Whole electrons as constraints: BeF as its bond stretches, (9e, 8o)

The bond length is set to r = 1.4, 2.8, 3.5 and 4.5 Å. At each point H is the Coulomb Hamiltonian of 9 electrons in the 8 active orbitals of a ²A₁ CASSCF/def2-SVP solution, with 2 inner orbitals (2 a₁) kept full. This finite model is defined by its integrals in double precision, and its lower bounds say nothing about the continuum.

The active orbitals are rotated to diagonalize their Löwdin population on one side of the bond, A (Be), assigned to A if that exceeds ½, and made natural within each side. At 4.5 Å, A has orbitals 1 and 2 of these (C2v labels), where outer means beyond the valence shells:
1 (a₁): Be 2sσ
2 (a₁): Be 2pσ
3 (a₁): F 2sσ
4 (b₁): F 2pπ
5 (b₂): F 2pπ
6 (a₁): F 2pσ
7 (b₁): outer F pπ
8 (b₂): outer F pπ

E(r) is H's lowest doublet eigenvalue, in millihartree (mEh) from −114.104 hartree, and the stretching energy is E(4.5 Å) − E(1.4 Å). Do the density-matrix lower bounds share out fractions of an electron, and what does it buy to forbid that?

Energy bounds are rounded outwards (lower ones down, upper ones up). The gaps and percentages that follow come from the printed numbers.

⟨H⟩ is linear in the one- and two-electron density matrices (the moments), so its minimum under conditions that every state obeys is a lower bound, here certified in interval arithmetic. The minimizing moments are called the optimum. With annihilators a, occupations n = a†a and their total N, ⟨B†B⟩ ≥ 0 for any linear combination B of monomials aa (D), a†a† (Q) or a†a (G). For aaa (T1) or a†aa (T2), the three-electron terms cancel in ⟨B†B + BB†⟩ ≥ 0. With S_z = S = 1/2, the sum rules are ⟨X(N↑ − 5)⟩ = ⟨X(N↓ − 4)⟩ = ⟨XS₊⟩ = 0 for X = 1 or a†a.

A count K, meaning a sum of occupations with integer coefficients, has integer eigenvalues, so ⟨(K − j)(K − j − 1)⟩ ≥ 0 for every whole j. This cut is linear in the moments. It says that if ⟨K⟩ has the fractional part f, then K's variance is at least f(1 − f), where G only asks for 0.

Full CI gives a numerically exact trial state Ψ, and a stretching energy of 214.923 mEh. Each lower bound below is followed by its gap to the trial energy, as a share of that. N_A counts the active electrons on A, and is listed by its mean and variance (rounded and uncertified). A ! marks a variance that no state could have.
r | E ≤ | N_A in Ψ | E ≥ by DQG | its N_A | E ≥ by DQG+T1+T2 | its N_A
1.4 Å | −0.315 | 0.997, 0.010 | −2.66 (1.1%) | 0.998, 0.010 | −0.509 (0.090%) | 0.997, 0.010
2.8 Å | 204.586 | 1.777, 0.211 | 199.14 (2.5%) | 1.783, 0.205 | 204.362 (0.10%) | 1.777, 0.211
3.5 Å | 214.372 | 1.997, 0.009 | 211.22 (1.5%) | 1.990, 0.012 | 214.310 (0.029%) | 1.997, 0.009
4.5 Å | 214.608 | 2.000, 0.000 | 212.10 (1.2%) | 1.994, 0.002 ! | 214.568 (0.019%) | 2.000, 0.000
So at 4.5 Å, DQG shares the charge between the sides as no state or mixture of states could. (A's number of orbitals is 2 at 4.5 Å but 1 at 1.4 Å, which shifts N_A between rows by itself.)

At 4.5 Å, Ψ has the leading weights |20222100⟩ 0.937, |02222100⟩ 0.052, |20211111⟩ 0.0045, |20202120⟩ 0.0024 (digits are occupations), and the mean occupations 1.90, 0.10, 2.00, 1.99, 1.99, 1.00, 0.01, 0.01. The DQG optimum has 1.88, 0.11, 2.00, 1.98, 1.98, 1.02, 0.01, 0.01. A search over coefficients 0 and ±1 now adds, at first one at a time, cuts that are violated by over 0.001 (n with no arrow counts both spins). Each line describes the optimum under the cuts above it, only the first few are shown, and a sum marked ≈ was taken before rounding. From DQG, each line's cut is the best of up to six tried, except an opening one for N_A.

From DQG, where E ≥ 212.10:
K = N_A = n₁ + n₂ has the mean 1.9944 and the variance 0.0022, below 0.9944×0.0056 = 0.0056 (in Ψ, 2.0001 and 0.0005). Imposing ⟨(K − 1)(K − 2)⟩ ≥ 0 gives E ≥ 212.22, with 4.8% of the gap closed.

At 2.8 Å, the orbitals are 1 [Be 2sσ, a₁], 2 [Be 2pσ, a₁], 3 [F 2sσ, a₁], 4 [F 2pπ, b₁], 5 [F 2pπ, b₂], 6 [F 2pσ, a₁], 7 [outer F pπ, b₁] and 8 [outer F pπ, b₂], with the first 2 on A. Ψ has the leading weights |20222100⟩ 0.520, |10222200⟩ 0.213, |11222100⟩ 0.183, |02222100⟩ 0.024, and the mean occupations 1.50, 0.28, 1.99, 1.99, 1.99, 1.23, 0.01, 0.01. The DQG optimum has 1.50, 0.29, 1.99, 1.98, 1.98, 1.24, 0.02, 0.02.

From DQG, where E ≥ 199.14:
K = n₁↓ + n₂↓ + n₃↓ + n₆↓ − n₃↑ has the mean 1.0157 and the variance 0.0129, below 0.0157×0.9843 = 0.0155 (in Ψ, 1.0043 and 0.0045). Imposing ⟨(K − 1)(K − 2)⟩ ≥ 0 gives E ≥ 199.22, with 1.5% of the gap closed.
K = n₄↓ + n₇↓ − n₈↓ has the mean 0.9867 and the variance 0.0116, below 0.9867×0.0133 = 0.0131 (in Ψ, 0.9931 and 0.0075). Imposing ⟨K(K − 1)⟩ ≥ 0 gives E ≥ 199.24, with 1.8% of the gap closed so far.
K = n₃↓ + n₄ + n₇ has the mean 2.9868 and the variance 0.0116, below 0.9868×0.0132 = 0.0130 (in Ψ, 2.9945 and 0.0061). Imposing ⟨(K − 2)(K − 3)⟩ ≥ 0 gains next to nothing.
K = n₃↓ + n₅ + n₈↑ has the mean 2.9793 and the variance 0.0187, below 0.9793×0.0207 = 0.0203 (in Ψ, 2.9877 and 0.0125). Imposing ⟨(K − 2)(K − 3)⟩ ≥ 0 gives E ≥ 199.29, with 2.8% of the gap closed so far.
K = n₄↑ + n₇↑ − n₇↓ has the mean 0.9914 and the variance 0.0067, below 0.9914×0.0086 = 0.0085 (in Ψ, 0.9933 and 0.0073). Imposing ⟨K(K − 1)⟩ ≥ 0 gives E ≥ 199.35, with 3.9% of the gap closed so far.

The lower bounds after up to 18 such cuts each (at most 12 a round), with the share of each gap that the cut for N_A alone closes, and that all of them close (– if the search found none violated by over 0.001 at the start, or there was no gap):
r | DQG and cuts | N_A alone | all cuts | DQG+T1+T2 and cuts | N_A alone | all cuts
1.4 Å | −2.66 (1.1%) | – | – | −0.509 (0.090%) | – | –
2.8 Å | 199.43 (2.4%) | – | 5.3% | 204.362 (0.10%) | – | –
3.5 Å | 211.57 (1.3%) | – | 11% | 214.310 (0.029%) | – | –
4.5 Å | 212.22 (1.1%) | 4.8% (E ≥ 212.22) | 4.8% | 214.568 (0.019%) | – | –

At 4.5 Å, DQG with cuts (1.9 s, the whole search included) is still looser than DQG+T1+T2 without (15 s). In this orbital space the stretching energy is at least 212.10 − (−0.315) = 212.415 mEh by DQG, and at least 214.568 − (−0.315) = 214.883 by DQG+T1+T2.